Consistent marginals for the spin-(½, 1) XXZ comb with single-ion anisotropy

Each cell n ∈ ℤ has spins aₙ and bₙ of lengths ½ and 1 (ħ = 1), and

H = Σₙ [aˣₙaˣₙ₊₁ + aʸₙaʸₙ₊₁ + 0.5 [aᶻₙaᶻₙ₊₁ + aᶻₙbᶻₙ + (bᶻₙ)²] + aˣₙbˣₙ + aʸₙbʸₙ].

Bound the ground-state energy per cell, e, by requiring a cluster's density matrix to look translation invariant.

Gaps and percentages come from the printed, rounded numbers, unless stated otherwise.

On the consecutive sites a₁, b₁, a₂, b₂, a₃ (written a₁…a₃), sharing each term equally among its copies gives

K = (1/2) (aˣ₁aˣ₂ + aʸ₁aʸ₂ + aˣ₂aˣ₃ + aʸ₂aʸ₃ + aˣ₁bˣ₁ + aʸ₁bʸ₁ + aˣ₂bˣ₂ + aʸ₂bʸ₂) + (1/4) [aᶻ₁aᶻ₂ + aᶻ₂aᶻ₃ + aᶻ₁bᶻ₁ + aᶻ₂bᶻ₂ + (bᶻ₁)² + (bᶻ₂)²],

whose translates add up to H. The sectors of K begin at −0.8517 for total Sᶻ = ±½ (18 states), −0.682 for ±3/2 (12), −0.083 for ±5/2 (5) and 0.875 for ±7/2 (1). So e ≥ −0.8517 (bounds are verified and rounded outwards). Averaged over translations, the true state has the same reduced density matrix (marginal) on a₁b₁a₂ and a₂b₂a₃, and minimizing ⟨K⟩ under that condition raises the bound to −0.8197. To see what matters, each row below requires one more operator to have the same mean on all its copies in the cluster. Each was picked for its gain and simplicity, from up to 13 tried at that step.

operator | copies' means in the previous optimal density matrix | e ≥ | part of the full gain so far | lost if only this row is dropped (from unrounded values)
aˣₙaˣₙ₊₁ + aʸₙaʸₙ₊₁ | −0.20, −0.35 | −0.8357 | 50% | 18%
aᶻₙbᶻₙ | −0.142, −0.109 | −0.8328 | 59% | 0.9%
bˣₙaˣₙ₊₁ + bʸₙaʸₙ₊₁ | 0.39, 0.49 | −0.8290 | 71% | 21%
aᶻₙaᶻₙ₊₁ | −0.060, −0.076 | −0.8236 | 88% | 19%
aˣₙbˣₙ + aʸₙbʸₙ | −0.610, −0.600 | −0.8212 | 95% | 10%
bᶻₙaᶻₙ₊₁ | −0.010, −0.025 | −0.8203 | 98% | 3%

The multipliers of these conditions add terms that cancel between translates. Rounded, they give the certificate

K′ = aˣ₂aˣ₃ + aʸ₂aʸ₃ + 0.86 aᶻ₁aᶻ₂ − 0.36 aᶻ₂aᶻ₃ + aˣ₂bˣ₂ + aʸ₂bʸ₂ + 0.42 aᶻ₁bᶻ₁ + 0.08 aᶻ₂bᶻ₂ + 0.25 (bᶻ₁)² + 0.25 (bᶻ₂)² − 0.24 (bˣ₁aˣ₂ + bʸ₁aʸ₂) + 0.24 (bˣ₂aˣ₃ + bʸ₂aʸ₃) + 0.12 bᶻ₁aᶻ₂ − 0.12 bᶻ₂aᶻ₃.

The sectors of K′ begin at −0.82121 for total Sᶻ = ±½, −0.723 for ±3/2, −0.266 for ±5/2 and 0.875 for ±7/2. So e ≥ −0.8213. The last row's −0.8203 uses the multipliers before rounding, and the full −0.8197 uses all the conditions, in separate certificates.

Matrix-product states of bond dimension χ give e ≤ −0.768 (χ = 2), −0.780 (χ = 4) and −0.783 (χ = 8 to 32). The best product state found has −0.559, so the correlation energy is about 0.224. The table's three lower bounds impose no condition, equal means for the terms of H, and equal marginals. The gap from the third to −0.783 is given relative to the correlation energy.

best cluster tried of each length | states | no condition | terms of H | marginals | gap | time
a₁b₁a₂ | 12 | −0.992 | −0.992 | −0.992 | 93% | 0.4 s
a₁…b₂ | 36 | −0.911 | −0.911 | −0.911 | 57% | 0.06 s
a₁…a₃ | 72 | −0.8517 | −0.8323 | −0.8197 | 16% | 0.09 s
a₁…b₃ | 216 | −0.826 | −0.819 | −0.803 | 8.9% | 0.2 s
b₁…b₄ | 648 | −0.864 | −0.819 | −0.801 | 8.0% | 1 s

Hence −0.801 ≤ e ≤ −0.783. The lower bound comes from the marginals on b₁…b₄, by a separate certificate that is not printed. On b₁…b₄, operators outside H close 50% of the gap left at −0.819.

uncertified mean | optimum on 5 spins | on 7 | trial state
aˣₙaˣₙ₊₁ + aʸₙaʸₙ₊₁ | −0.261 | −0.247 | −0.230
aᶻₙaᶻₙ₊₁ | −0.054 | −0.054 | −0.050
aˣₙbˣₙ + aʸₙbʸₙ | −0.608 | −0.604 | −0.613
aᶻₙbᶻₙ | −0.125 | −0.123 | −0.131
(bᶻₙ)² | 0.278 | 0.279 | 0.298
bˣₙaˣₙ₊₁ + bʸₙaʸₙ₊₁ | 0.428 | 0.401 | 0.377
bᶻₙaᶻₙ₊₁ | −0.014 | −0.011 | −0.006

The optimum has entropy 1.03 bits on a₁…a₃ but 1.49 on a₁b₁a₂, a drop that no translation-invariant state can have. On b₁…b₄ the drop is 0.61 bits.

With coefficient g on O = (bᶻₙ)², equal marginals within a₁…b₃ and freshly optimized trial states with χ ≤ 16 give:

g | e ≥ | e ≤ | product state | gap | ⟨O⟩ at the optimum | in the trial state
0.25 | −0.886 | −0.870 | −0.640 | 7.0% | 0.391 | 0.397
0.5 | −0.803 | −0.783 | −0.559 | 8.9% | 0.281 | 0.298
0.75 | −0.743 | −0.719 | −0.500 | 11% | 0.204 | 0.222
1 | −0.699 | −0.670 | −0.457 | 14% | 0.153 | 0.168
1.5 | −0.639 | −0.604 | −0.401 | 17% | 0.093 | 0.103